Local-energy lower bounds in the M = 0⁻ sector of charges −2, −1, +5 with masses 3, 1, 12 in a plane

Particles 1, 2 and 3 have charges −2, −1, +5 and masses 3, 1, 12, and move in a continuous plane, with 1/r potentials. With ħ = 1,
H = p₁²/6 + p₂²/2 + p₃²/24 − 10/r₁ − 5/r₂ + 2/r₁₂,
where r₁ and r₂ are measured from particle 3 and p₃ = −p₁ − p₂.
The M = 0⁻ sector has angular momentum 0 and odd parity under reflection. It has no s orbitals, so its continuum starts at E∞ = −160/3, the 2p energy of the pair (1, 3), whose reduced mass is 2.4. Bound the bottom E₁ of its spectrum from below without knowing any higher level, with gaps relative to the binding energy B = E∞ − E₁.

Bounds and the final range are rounded outwards (lower ends down, upper ends up). Gaps come from the printed numbers.

Barta's inequality. Every function of the sector is A times a function of r₁, r₂, r₁₂, with A = x₁y₂ − y₁x₂. Take φ = N exp(−S) with N = A, which needn't be normalizable. Writing ψ = φf gives ⟨H⟩ = ∫ |φ|² Σᵢ|∇ᵢf|²/(2mᵢ) + ⟨Hφ/φ⟩, so E₁ is at least the infimum of the local energy Hφ/φ = V + Σᵢ(ΔᵢS − |∇ᵢS|² + 2∇ᵢS·∇ᵢN/N)/(2mᵢ), as the kinetic energy annihilates N. The poles of the potential V cancel if S's slope in each distance is exactly that pair's reduced mass times its attraction, divided by ½ (in a plane) plus the order of N's zero where that pair meets, here 2.4 × 10/1.5, (12/13) × 5/1.5 and −0.75 × 2/1.5. That gives S₀ = 16r₁ + (40/13)r₂ − r₁₂ and, with θᵢ the angle at particle i,
Hφ/φ = −2306/39 + (16/3) cos θ₁ + (40/13) cos θ₂ − (160/39) cos θ₃.
This is least on a straight line, since a stationary triangle would need all three cosines' coefficients to share a strict sign. With particle 1, 2 or 3 in the middle it is −2554/39, −2378/39 or −606/13, so E₁ ≥ −2554/39. Dropping the repulsion and p₃² gives −650/9, which is worse. From above, 111 Hylleraas terms give E₁ ≤ −55.23927, which sets the scale B ≈ 1.906.

Cubic corrections. Take S = S₀ + P/(ℓ² + r₁² + r₂²) with ℓ = 0.2, where the cubic P leaves those slopes unchanged wherever two particles meet. Hφ/φ is concave in P, so the best P solves a convex problem. Its terms were dropped one at a time, always the one least missed on a sample of triangles. The table admits them in the reverse order, and gives the best bound so far:
term added | E₁ ≥ | gap/B
r₂(r₁² − r₁₂²) | −2554/39 | 5.4
r₂² | −63.51 | 4.3
r₁³ | −60.24 | 2.6
[r₁r₂(r₁ + r₂ − r₁₂) + r₁₂(r₁² + r₂²)/2] | −58.01 | 1.5
r₂³ | −57.49 | 1.2
r₁₂³ | −56.89 | 0.87
r₁² | −56.36 | 0.59
r₁(r₂² − r₁₂²) | −55.813 | 0.30
r₁₂² | −55.767 | 0.28
r₁₂(r₁² − r₂²) | −55.766 | 0.28
With all the terms, ℓ = 0.09 gives −55.904, ℓ = 0.5 gives −56.218, ℓ = 1 gives −57.1 and ℓ = 3 gives −59.71.

Certificates. Clearing denominators turns Hφ/φ − E into a polynomial of degree 11, and its Bernstein coefficients are checked to be nonnegative on boxes of size and shape that cover all triangles, however large. With P's coefficients rounded, which can cost a little,
P = 0.12r₂² − 1.4r₁³ − 0.94r₂(r₁² − r₁₂²) proves E₁ ≥ −60.27;
P = 0.072r₂² − 1.4r₁³ − 0.71r₂(r₁² − r₁₂²) + 0.34[r₁r₂(r₁ + r₂ − r₁₂) + r₁₂(r₁² + r₂²)/2] proves E₁ ≥ −58.04;
P = 0.4189r₁² + 0.2522r₂² − 1.713r₁³ − 1.004r₂³ − 0.3465r₁₂³ − 0.4945r₁(r₂² − r₁₂²) − 1.049r₂(r₁² − r₁₂²) + 0.7265[r₁r₂(r₁ + r₂ − r₁₂) + r₁₂(r₁² + r₂²)/2] proves E₁ ≥ −55.814. On a few triangles, the local energy of S₀ compares as follows with that for the last P, whose three parts use the unrounded slopes:
r₁, r₂, r₁₂ | Hφ/φ for S₀ | S's three slopes | V | terms linear in S | quadratic term | Hφ/φ
0.07, 0.14, 0.14 | −56.13 | 16.3, 3.29, −0.500 | −164.29 | 175.15 | −60.43 | −49.57
0.07, 0.14, 0.21 | −46.62 | 16.4, 3.59, −0.501 | −169.05 | 181.84 | −53.49 | −40.70
0.07, 0.35, 0.28 | −65.49 | 16.1, 2.25, 0.0273 | −150.00 | 153.63 | −59.37 | −55.74
0.07, 0.35, 0.42 | −46.62 | 16.0, 2.40, 0.0908 | −152.38 | 153.30 | −54.27 | −53.35
0.14, 0.07, 0.07 | −60.97 | 15.9, 3.23, −0.742 | −114.29 | 123.30 | −61.73 | −52.72
0.14, 0.21, 0.28 | −51.74 | 15.8, 3.00, −0.205 | −88.10 | 88.72 | −54.40 | −53.78
0.14, 0.7, 0.7 | −55.99 | 15.9, 1.87, 0.327 | −75.71 | 75.81 | −55.70 | −55.60
0.35, 0.14, 0.28 | −57.82 | 14.5, 3.28, −0.376 | −57.14 | 60.23 | −50.97 | −47.88

What holds the cubic bound down at ℓ = 0.2. The dual optimum (uncertified) is a distribution over the triangles where Hφ/φ is least. Each row merges nearby triangles and shows the heaviest:
weight | r₁, r₂, r₁₂
45% | 0.119, 0.419, 0.463
44% | infinitely large, as ≈ 0 : 1.00 : 1.00 (flat)
4% | 0.047, 0.324, 0.277 (flat)
4% | 0.123, 0.165, 0.042 (flat)
3% | infinitely large, as 1.00 : 1.00 : ≈ 0 (flat)
< 1% | all others

Higher degrees. Take S = S₀ + P/(ℓ² + r₁² + r₂²)ⁿ, with P of degree 2n + 1 and ℓ from a coarse scan:
n | coefficients | ℓ | E₁ ≥ | gap/B | seconds
1 | 10 | 0.2 | −55.766 | 0.28 | 1
2 | 40 | 0.2 | −55.2789 | 0.021 | 8
3 | 98 | 0.3 | −55.24603 | 0.0035 | 40
So −55.24603 ≤ E₁ ≤ −55.23927. The binding energy lies between 1.90593 and 1.91270.